Two-sided bounds on the ionization energies of disulfane

Disulfane, HSSH, is a chain H–S–S–H with dihedral angle τ (0° is cis), with its middle bond along z. It has S–H = 1.36 Å, S–S = 2.10 Å, ∠HSS = 98° and τ = 90°. Ĥ is the Coulomb Hamiltonian of 12 electrons (22 more are frozen) in 9 orbitals: 6b² 7a² 7b² 8a² 8b² 9a² of Hartree–Fock (RHF) in cc-pVDZ, and the 3 virtual combinations closest to the STO-3G space. Its rounded integrals define a finite-basis problem, not the continuum one. Energies are in eV, with totals counted from E(RHF) = −796.223 Eh. The Fock levels are 6b −24.11 (79% on S), 7a −16.04 (65% on S), 7b −14.85 (76% on S), 8a −12.86 (100% on S), 8b −10.46 (95% on S), 9a −10.39 (96% on S), 9b 6.01 (100% on S), 10a 10.56 and 10b 10.64 (51% on H). Percentages are uncertified weights of orbitals on sets of like atoms and, below, of vectors in excitations i → a of the RHF determinant (only the largest are listed).

ψ is the lowest of 1280 ¹A states (in C₂). Bound the vertical ionization energies I₁ ≤ I₂ ≤ …, counted within each symmetry, to ²A and ²B states of HSSH⁺ in the same orbitals, with trial spaces of up to n + 1 holes and n particles (1h, 2h1p, …) and sharp floors under higher levels. Bounds are rounded outwards. Widths are taken from the printed bounds; other table entries, intermediate steps and diagnostics use unrounded values.

As exceptions, the intervals for I + ε and comparisons between bounds come from the printed numbers. In the tables, the Ritz value θ₁ is an upper bound, and so is rounded up.

A converged Temple bound fixes ψ's energy at −1.2937. Counted from there, Ritz values θ_j are upper bounds on I_j. Let W be the Gram matrix of their residuals, with W₁₁ = σ₁². Let β_m be level m + 1, rounded down after an untimed diagonalization and proved by a Cholesky factorization, so that I_(m+1) ≥ β_m. If θ_m < β_m, the eigenvalues of the m×m matrix θ_j δ_jk − W_jk/√((β_m − θ_j)(β_m − θ_k)) are lower bounds on I₁ to I_m (Lehmann; Temple for m = 1).

²A has 3024 states, beginning with 92% 9a hole, 92% 8a hole, 61% 8b 9a → 9b and 56% 7a hole, and β₁ = 12.32, β₂ = 15.49 and β₃ = 15.55. The bare 9a hole has θ = 10.389 + 1.294, and 32% of its variance is from 2h1p terms; its largest part is 11% 7a 7b 9a → 10a 10b. At 3h2p, θ₁ = 9.711, θ₂ = 12.391, W₁₁ = 4.415, W₂₂ = 3.568 and |W₁₂| = 0.6219. Temple gives I₁ ≥ 9.711 − 4.415/(12.32 − 9.711) ≈ 8.01. For m = 2 the diagonal is 9.711 − 4.415/5.779 = 8.95 and 12.391 − 3.568/3.099 = 11.24, and the coupling 0.6219/√(5.779×3.099) = 0.147, so I₁ ≥ 8.93 and I₂ ≥ 11.24.
space | size | ms | θ₁ | σ₁ | I₁ ≥ (m = 1) | I₁ ≥ (m = 2) | I₁ ≥ (m = 3) | I₂ without β₁
1h | 3 | 23 | 11.69 | 7.67 | −80.67 | −24.91 | – | [−3.76, 14.16]
2h1p | 57 | 24 | 10.69 | 5.90 | −10.53 | −0.37 | – | [3.53, 13.23]
3h2p | 402 | 32 | 9.72 | 2.10 | 8.01 | 8.93 | – | [11.24, 12.40]
4h3p | 1302 | 300 | 9.65 | 1.16 | 9.14 | 9.41 | −10.69 | [12.04, 12.34]
5h4p | 2373 | 2900 | 9.629 | 0.252 | 9.605 | 9.618 | 9.207 | [12.311, 12.326]
6h5p | 2919 | 6200 | 9.6283 | 0.103 | 9.6243 | 9.6264 | 9.6265 | [12.3236, 12.3251]
At 6h5p, m = 3 is 2.2 times as tight as Temple. At 4h3p, m = 3 is 40 times looser than Temple.

²B has 3024 states, beginning with 92% 8b hole, 89% 7b hole, 45% 8b² → 9b and 36% 9a² → 9b, and β₁ = 14.08, β₂ = 14.65 and β₃ = 17.17. The bare 8b hole has θ = 10.463 + 1.294, and 31% of its variance is from 2h1p terms; its largest part is 11% 7a 7b 8b → 10a 10b. At 2h1p, Temple gives I₁ ≥ 10.739 − 5.912²/(14.08 − 10.739) ≈ 0.27.
space | size | ms | θ₁ | σ₁ | I₁ ≥ (m = 1) | I₁ ≥ (m = 2) | I₁ ≥ (m = 3) | I₂ without β₁
1h | 3 | 37 | 11.76 | 7.68 | −13.66 | – | – | ≤ 16.15
2h1p | 57 | 35 | 10.74 | 5.91 | 0.27 | – | −7.52 | [1.97, 14.96]
3h2p | 402 | 55 | 9.77 | 2.12 | 8.72 | 5.83 | 0.23 | [9.14, 14.17]
4h3p | 1302 | 500 | 9.70 | 1.17 | 9.38 | 9.41 | 9.51 | [13.82, 14.11]
5h4p | 2373 | 3500 | 9.6783 | 0.255 | 9.6635 | 9.6652 | 9.6696 | [14.073, 14.088]
6h5p | 2919 | 5900 | 9.6777 | 0.105 | 9.6751 | 9.6754 | 9.6761 | [14.0854, 14.0868]
At 5h4p, m = 3 is 1.7 times as tight as Temple. At 3h2p, m = 3 is 9.1 times looser than Temple.

The best bounds, including those from β, compare with Koopmans' theorem (ε is the Fock level, as rounded) as follows, for the distinct tabulated levels enclosed to within 2 eV:
state | largest part | I | width/I | Koopmans' −ε | I + ε
1 ²A | 92% 9a hole | [9.6265, 9.6283] | 0.019% | 10.39 | [−0.7635, −0.7617]
1 ²B | 92% 8b hole | [9.6761, 9.6777] | 0.017% | 10.46 | [−0.7839, −0.7823]
2 ²A | 92% 8a hole | [12.3236, 12.3251] | 0.012% | 12.86 | [−0.5364, −0.5349]
2 ²B | 89% 7b hole | [14.0854, 14.0868] | 0.0099% | 14.85 | [−0.7646, −0.7632]